Order of two Bloch levels at X in a face-centred cubic lattice with space group Fm3̄

A particle in the infinite continuum has H = −∇² + V, with

V = −0.4 C₁ − 0.4 C₂ − 0.1 C₃
C₁ = cos 2x + cos 2y + cos 2z
C₂ = cos 3x cos y cos z + cyclic
C₃ = cos(4x + 2y) + cos(4x − 2y) + cyclic

Lengths are in units of a/2π and energies of (2πħ/a)²/2m, for a cube of side a. Reciprocal vectors G = (h, j, l) have integer entries that are all even or all odd, and |G|² = h² + j² + l².

At Bloch vector k = (1, 0, 0), sector A is even under (x, y, z) → (x, −y, z), and odd under (−x, y, z) and (−x, y, −z). Sector B is even under (−x, y, z), (x, −y, z) and (−x, y, −z). Bound their lowest levels, E_A and E_B, and Δ = E_B − E_A. “+ cyclic” adds the two images, under x → y → z → x, of all the terms before it in its sum.

Bounds are rounded outwards (lower ones down, upper ones up), and each term in a sum's upper bound is rounded up. Percentages, and bounds on Δ for this V, come from the printed numbers.

Term by term, V ≥ v = −(0.4×3 + 0.4×3 + 0.1×6) = −3.

Sector A has symmetrized waves of kinetic energy 1, 5, 5, …, of which 13 are needed.

function | kinetic energy t | mean square
f₁ = sin x | 1 | 1/2
f₂ = sin x cos 2y | 5 | 1/4
f₃ = sin x cos 2z | 5 | 1/4
f₄ = sin 2x cos y cos z | 6 | 1/8
f₅ = sin 3x | 9 | 1/2
f₆ = sin 3x cos 2y | 13 | 1/4
f₇ = sin 2x cos 3y cos z | 14 | 1/8
f₈ = sin 2x cos y cos 3z | 14 | 1/8
f₉ = sin x cos 4z | 17 | 1/4
f₁₀ = sin 4x cos y cos z | 18 | 1/8
f₁₁ = sin x cos 4y cos 2z | 21 | 1/8
f₁₂ = sin 3x cos 4z | 25 | 1/4
f₁₃ = sin 5x cos 2y | 29 | 1/4

C₁f₁ = −(1/2) f₁ + f₂ + f₃ + (1/2) f₅
C₂f₁ = −(1/2) f₄ + (1/2) f₇ + (1/2) f₈ + (1/2) f₁₀
C₃f₁ = −f₆ − f₉ + 2 f₁₁ + f₁₂ + f₁₃
Vf₁ = 0.2 f₁ − 0.4 f₂ − 0.4 f₃ + 0.2 f₄ − 0.2 f₅ + 0.1 f₆ − 0.2 f₇ − 0.2 f₈ + 0.1 f₉ − 0.2 f₁₀ − 0.2 f₁₁ − 0.1 f₁₂ − 0.1 f₁₃

So f₁ has energy θ = 1 + 0.2 = 1.2, and squared couplings (after normalization) w₂ = 0.4²/2 = 0.08, w₃ = 0.4²/2 = 0.08, w₄ = 0.2²/4 = 0.01, w₅ = 0.2² = 0.04, w₆ = 0.1²/2 = 0.005, w₇ = 0.2²/4 = 0.01, w₈ = 0.2²/4 = 0.01, w₉ = 0.1²/2 = 0.005, w₁₀ = 0.2²/4 = 0.01, w₁₁ = 0.2²/4 = 0.01, w₁₂ = 0.1²/2 = 0.005 and w₁₃ = 0.1²/2 = 0.005. Orthogonal to f₁, H ≥ t + v ≥ 5 − 3 = 2. By the Schur complement, any E below 2 with Σ w/(t + v − E) ≤ θ − E is a lower bound. At E = 1.01 the sum is 0.16/0.99 + 0.01/1.99 + 0.04/4.99 + 0.005/8.99 + 0.02/9.99 + 0.005/12.99 + 0.01/13.99 + 0.01/16.99 + 0.005/20.99 + 0.005/24.99 ≤ 0.162 + 0.006 + 0.009 + 0.001 + 0.003 + 0.001 + 0.001 + 0.001 + 0.001 + 0.001 = 0.186, and θ − E = 0.19, so E_A ≥ 1.01. Temple's inequality, with variance Σw = 0.27 and the second level at least 2, gives 1.2 − 0.27/0.8 ≥ 0.86. V averages 0.2 in f₂, so f₁ + u f₂ has energy (1.2 − 0.4 u + 2.6 u²)/(1 + 0.5 u²), and u = 0.1 gives E_A ≤ 1.19.

Sector B starts at t = 1, 2, 5, …, of which 15 are needed.

function | t | mean square
g₁ = cos x | 1 | 1/2
g₂ = cos x cos 2y | 5 | 1/4
g₃ = cos x cos 2z | 5 | 1/4
g₄ = cos 2x cos y cos z | 6 | 1/8
g₅ = cos 3x | 9 | 1/2
g₆ = cos 3y cos z | 10 | 1/4
g₇ = cos y cos 3z | 10 | 1/4
g₈ = cos 3x cos 2y | 13 | 1/4
g₉ = cos 2x cos 3y cos z | 14 | 1/8
g₁₀ = cos 2x cos y cos 3z | 14 | 1/8
g₁₁ = cos x cos 4z | 17 | 1/4
g₁₂ = cos 4x cos y cos z | 18 | 1/8
g₁₃ = cos x cos 4y cos 2z | 21 | 1/8
g₁₄ = cos 3x cos 4z | 25 | 1/4
g₁₅ = cos 5x cos 2y | 29 | 1/4

C₁g₁ = (1/2) g₁ + g₂ + g₃ + (1/2) g₅
C₂g₁ = (1/2) g₄ + (1/2) g₆ + (1/2) g₇ + (1/2) g₉ + (1/2) g₁₀ + (1/2) g₁₂
C₃g₁ = g₈ + g₁₁ + 2 g₁₃ + g₁₄ + g₁₅
Vg₁ = −0.2 g₁ − 0.4 g₂ − 0.4 g₃ − 0.2 g₄ − 0.2 g₅ − 0.2 g₆ − 0.2 g₇ − 0.1 g₈ − 0.2 g₉ − 0.2 g₁₀ − 0.1 g₁₁ − 0.2 g₁₂ − 0.2 g₁₃ − 0.1 g₁₄ − 0.1 g₁₅

Here θ = 1 − 0.2 = 0.8, and w₂ = 0.4²/2 = 0.08, w₃ = 0.4²/2 = 0.08, w₄ = 0.2²/4 = 0.01, w₅ = 0.2² = 0.04, w₆ = 0.2²/2 = 0.02, w₇ = 0.2²/2 = 0.02, w₈ = 0.1²/2 = 0.005, w₉ = 0.2²/4 = 0.01, w₁₀ = 0.2²/4 = 0.01, w₁₁ = 0.1²/2 = 0.005, w₁₂ = 0.2²/4 = 0.01, w₁₃ = 0.2²/4 = 0.01, w₁₄ = 0.1²/2 = 0.005 and w₁₅ = 0.1²/2 = 0.005. E must stay below 2 − 3 = −1. At E = −1.01 the sum is 0.16/3.01 + 0.01/4.01 + 0.04/7.01 + 0.04/8.01 + 0.005/11.01 + 0.02/12.01 + 0.005/15.01 + 0.01/16.01 + 0.01/19.01 + 0.005/23.01 + 0.005/27.01 ≤ 0.054 + 0.003 + 0.006 + 0.005 + 0.001 + 0.002 + 0.001 + 0.001 + 0.001 + 0.001 + 0.001 = 0.076, and θ − E = 1.81, so E_B ≥ −1.01. Temple fails, as −1 ≤ θ. V averages −0.2 in g₂, so g₁ + u g₂ has energy (0.8 − 0.4 u + 2.4 u²)/(1 + 0.5 u²), and u = 0.1 gives E_B ≤ 0.79.

So far −2.2 ≤ Δ ≤ −0.22, which already puts B lower. Now let P project on a sector's n functions of least kinetic energy, listed above or not. Ritz's upper bound ignores the rest. Schur's lower bound keeps the couplings to them, but lowers V to −3 among them. Aronszajn's lowers W = V + 3 ≥ 0 to WP(PWP)⁻¹PW, and also bounds the second level, which Temple's inequality needs.

sector | n | Ritz (upper) | Schur | Aronszajn | Temple | (upper − best lower)/splitting | time
A | 1 | 1.20 | 1.01 | 1.02 | 0.86 | 44% | 3 ms
A | 3 | 1.161 | 1.142 | 1.142 | 1.101 | 4.6% | 5 ms
A | 8 | 1.1532 | 1.1491 | 1.1491 | 1.1398 | 1.0% | 5 ms
A | 20 | 1.15003 | 1.14980 | 1.14980 | 1.14869 | 0.056% | 6 ms
A | 47 | 1.14983050 | 1.14983012 | 1.14983012 | 1.14982602 | 9.3×10⁻⁵% | 12 ms
B | 1 | 0.80 | −1.01 | −1.01 | no bound | 441% | 3 ms
B | 4 | 0.760 | 0.729 | 0.730 | 0.520 | 7.3% | 4 ms
B | 9 | 0.7456 | 0.7381 | 0.7383 | 0.6311 | 1.8% | 6 ms
B | 20 | 0.73994 | 0.73932 | 0.73933 | 0.72236 | 0.15% | 7 ms
B | 44 | 0.7393943 | 0.7393883 | 0.7393883 | 0.7391028 | 0.0015% | 12 ms

Hence −0.41044220 ≤ Δ ≤ −0.41043582, and B is lower. Among all the levels at this k (uncertified), E_A is band 2 and E_B is band 1.

First-order perturbation theory gives Δ = −0.4. Second order gives 1.2 − 0.16/4 − 0.01/5 − 0.04/8 − 0.005/12 − 0.02/13 − 0.005/16 − 0.01/17 − 0.01/20 − 0.005/24 − 0.005/28 ≈ 1.14926 for A, which is provably too low, by about 0.14% of |Δ|. For B it gives 0.8 − 0.16/4 − 0.01/5 − 0.04/8 − 0.04/9 − 0.005/12 − 0.02/13 − 0.005/16 − 0.01/17 − 0.01/20 − 0.005/24 − 0.005/28 ≈ 0.74481, which is provably too high, by about 1.3% of |Δ|.

By Hellmann–Feynman, ⟨C⟩ is a level's slope in that term's amplitude. The means in the converged states are uncertified, and the last column is proved.

term | mean in f₁ | in state A | in g₁ | in state B | Δ without the term
C₁ | −1/2 | −0.28 | 1/2 | 0.74 | [−0.00480, −0.00479]
C₂ | 0 | 0.02 | 0 | 0.07 | [−0.402, −0.401]
C₃ | 0 | 0.02 | 0 | 0.05 | [−0.408, −0.407]